Stability against breakup of a negative biexciton with hole mass 10 and electron masses 5, 5 and 1

Five point charges move in continuous three-dimensional space, with H = Σ pᵢ²/2mᵢ + Σᵢ<ⱼ qᵢqⱼ/rᵢⱼ and ħ = 1. Particles 1 to 5 have charges +1, +1, −1, −1, −1 and masses 10, 10, 5, 5, 1. E is the bottom of the spectrum, at zero total momentum, with identical particles symmetric in space. Labels such as 13 name groups of particles. Is there a bound state, and by how much?

All bounds are rounded outwards (lower ones down, upper ones up). Percentages come from the printed numbers and, except the first trial function's, are rounded down.

By the HVZ theorem the continuum starts at the lowest breakup into two fragments. A trial energy proves binding only against lower bounds on those. A fragment with no attraction counts as 0, and a pair with attraction −g/r and ν = 1/mᵢ + 1/mⱼ has −g²/(2ν). Triples are bounded below by a verified local energy (Barta) or by their pairs, and quadruples by a splitting into triples or by H₂'s clamped-nuclei curve. Upper bounds come from Gaussians or from their own breakups. Rounded outwards:
13, 14, 23, 24: g = 1, ν = 0.3, energy [−1.666667, −1.666666]
15, 25: g = 1, ν = 1.1, energy [−0.454546, −0.454545]
123, 124: [−1.772400, −1.763431], at least 5.8% below its pair 13
125: [−0.503270, −0.501799], at least 10% below its pair 15
134, 234: [−1.753880, −1.741849], at least 4.5% below its pair 13
135, 145, 235, 245: [−1.669240, −1.666666], not shown to be below its pair 13
1234: [−3.800972, −3.457135]
1235, 1245: [−2.497677, −2.224676]
1345, 2345: [−1.942741, −1.741849]

The breakups, up to symmetry, are:
fragments | their charges | energy
1234 + 5 | 0, −1 | [−3.800972, −3.457135]
135 + 24 | −1, 0 | [−3.335907, −3.333332]
1235 + 4 | 0, −1 | [−2.497677, −2.224676]
134 + 25 | −1, 0 | [−2.208426, −2.196394]
123 + 45 | +1, −2 | [−1.772400, −1.763431]
1345 + 2 | −2, +1 | [−1.942741, −1.741849]
125 + 34 | +1, −2 | [−0.503270, −0.501799]
345 + 12 | −3, +2 | 0
The lowest is 1234 + 5.

A first trial function is exp(−Σ aᵢⱼrᵢⱼ²), with a₁₃ = a₁₄ = a₂₃ = a₂₄ = 1.3, a₁₅ = a₂₅ = 0.0016 and the rest zero. Its kinetic energy is (3/2)Σaν ≈ (3/2)(4 × 1.3 × 0.3 + 2 × 0.0016 × 1.1) ≈ 2.35. Each ⟨1/r⟩ is √(8/(πΩ)), where Ω is the pair's resistance in a network of conductances aᵢⱼ: Ω₁₂ = 0.7688, Ω₁₃ = Ω₁₄ = Ω₂₃ = Ω₂₄ = 0.5768, Ω₁₅ = Ω₂₅ = 312.7, Ω₃₄ = 0.7692, Ω₃₅ = Ω₄₅ = 312.9. The potential energy is 1.820 − 4 × 2.101 − 2 × 0.09024 + 1.819 + 2 × 0.09021 ≈ −4.77. The total, about −2.42, is 36% short of −3.800972.

Sums of such Gaussians, symmetrized and with every aᵢⱼ locally optimized as a random search adds terms, under a growing cap on their widths, give in ball arithmetic the upper bounds U. Margins are relative, and rounded down.
Gaussians | U | margin below −3.800972 | below −3.457135 (no proof) | seconds
1 | −3.0491 | −19.8% | −11.9% | 0.08
4 | −3.3641 | −11.5% | −2.70% | 0.4
12 | −3.4438 | −9.40% | −0.386% | 1.2
35 | −3.455598 | −9.09% | −0.0445% | 2.7
100 | −3.457011 | −9.05% | −0.00359% | 8.3
300 | −3.457115 | −9.05% | −5.79×10⁻⁴% | 41

The best U stays 2.0×10⁻⁵ above the fragments' upper bound, with ⟨r₃₅⟩ = 130 in the last trial state. So no binding is found, though these bounds don't exclude it. A separate splitting of H into triples gives E ≥ −4.439, so the binding energy is at most 0.982.